Stability against breakup of a negative biexciton with hole mass 1 and electron mass 1.5

Five point charges move in continuous three-dimensional space, with H = Σ pᵢ²/2mᵢ + Σᵢ<ⱼ qᵢqⱼ/rᵢⱼ and ħ = 1. Particles 1 to 5 have charges −1, −1, −1, +1, +1 and masses 1.5, 1.5, 1.5, 1, 1. E is the bottom of the spectrum, at zero total momentum. No exclusion principle is imposed, as if identical particles were bosons or all had different internal states. Labels such as 14 name groups of particles. Is there a bound state, and by how much?

All bounds are rounded outwards (lower ones down, upper ones up). Percentages come from the printed numbers and, except the first trial function's, are rounded down.

By the HVZ theorem the continuum starts at the lowest breakup into two fragments. A trial energy proves binding only against lower bounds on those. A fragment with no attraction counts as 0, and a pair with attraction −g/r and ν = 1/mᵢ + 1/mⱼ has −g²/(2ν). Triples are bounded below by a verified local energy (Barta) or by their pairs, and quadruples by a splitting into triples or by H₂'s clamped-nuclei curve. Upper bounds come from Gaussians or from their own breakups. Rounded outwards:
14, 15, 24, 25, 34, 35: g = 1, ν = 5/3, energy −0.3
124, 125, 134, 135, 234, 235: [−0.31745, −0.31588], at least 5.2% below its pair 14
145, 245, 345: [−0.31559, −0.31367], at least 4.5% below its pair 14
1234, 1235: [−0.45313, −0.31588]
1245, 1345, 2345: [−0.68404, −0.62026]

The breakups, up to symmetry, are:
fragments | their charges | energy
1245 + 3 | 0, −1 | [−0.68404, −0.62026]
124 + 35 | −1, 0 | [−0.61745, −0.61588]
1234 + 5 | −2, +1 | [−0.45313, −0.31588]
145 + 23 | +1, −2 | [−0.31559, −0.31367]
123 + 45 | −3, +2 | 0
The lowest is 1245 + 3.

A first trial function is exp(−Σ aᵢⱼrᵢⱼ²), with a₁₄ = a₁₅ = a₂₄ = a₂₅ = a₃₄ = a₃₅ = 0.028 and the rest zero. Its kinetic energy is (3/2)Σaν ≈ (3/2)(6 × 0.028 × 5/3) ≈ 0.420. Each ⟨1/r⟩ is √(8/(πΩ)), where Ω is the pair's resistance in a network of conductances aᵢⱼ: Ω₁₂ = Ω₁₃ = Ω₂₃ = 35.71, Ω₁₄ = Ω₁₅ = Ω₂₄ = Ω₂₅ = Ω₃₄ = Ω₃₅ = 23.81, Ω₄₅ = 23.81. The potential energy is 3 × 0.2670 − 6 × 0.3270 + 0.3270 ≈ −0.834. The total, about −0.414, is 39% short of −0.68404.

Sums of such Gaussians, symmetrized and with every aᵢⱼ locally optimized as a random search adds terms, under a growing cap on their widths, give in ball arithmetic the upper bounds U. Margins are relative, and rounded down.
Gaussians | U | margin below −0.68404 | below −0.62026 (no proof) | seconds
1 | −0.585 | −14.5% | −5.69% | 0.04
4 | −0.649 | −5.13% | 4.63% | 0.2
12 | −0.665 | −2.79% | 7.21% | 1.1
35 | −0.66905 | −2.20% | 7.86% | 3.3
100 | −0.66967 | −2.11% | 7.96% | 11
300 | −0.66974 | −2.10% | 7.97% | 76

The best U is 0.049 below the fragments' own upper bound, but two upper bounds prove nothing. Binding stays unproved until 1245 + 3 can be shown to lie above −0.66974. A separate splitting of H into triples gives E ≥ −1.0376, so the binding energy is at most 0.418.

In the last trial state (⟨1/r⟩ is rounded so as to raise the energy, and ⟨r⟩ is uncertified):
pairs | qᵢqⱼ | ⟨1/r⟩ | ⟨r⟩ | ⟨r⟩ of the pair alone
12, 13, 23 | +1 | 0.23750 | 5.35 | –
14, 15, 24, 25, 34, 35 | −1 | 0.38867 | 4.11 | 2.50
45 | +1 | 0.28007 | 4.63 | –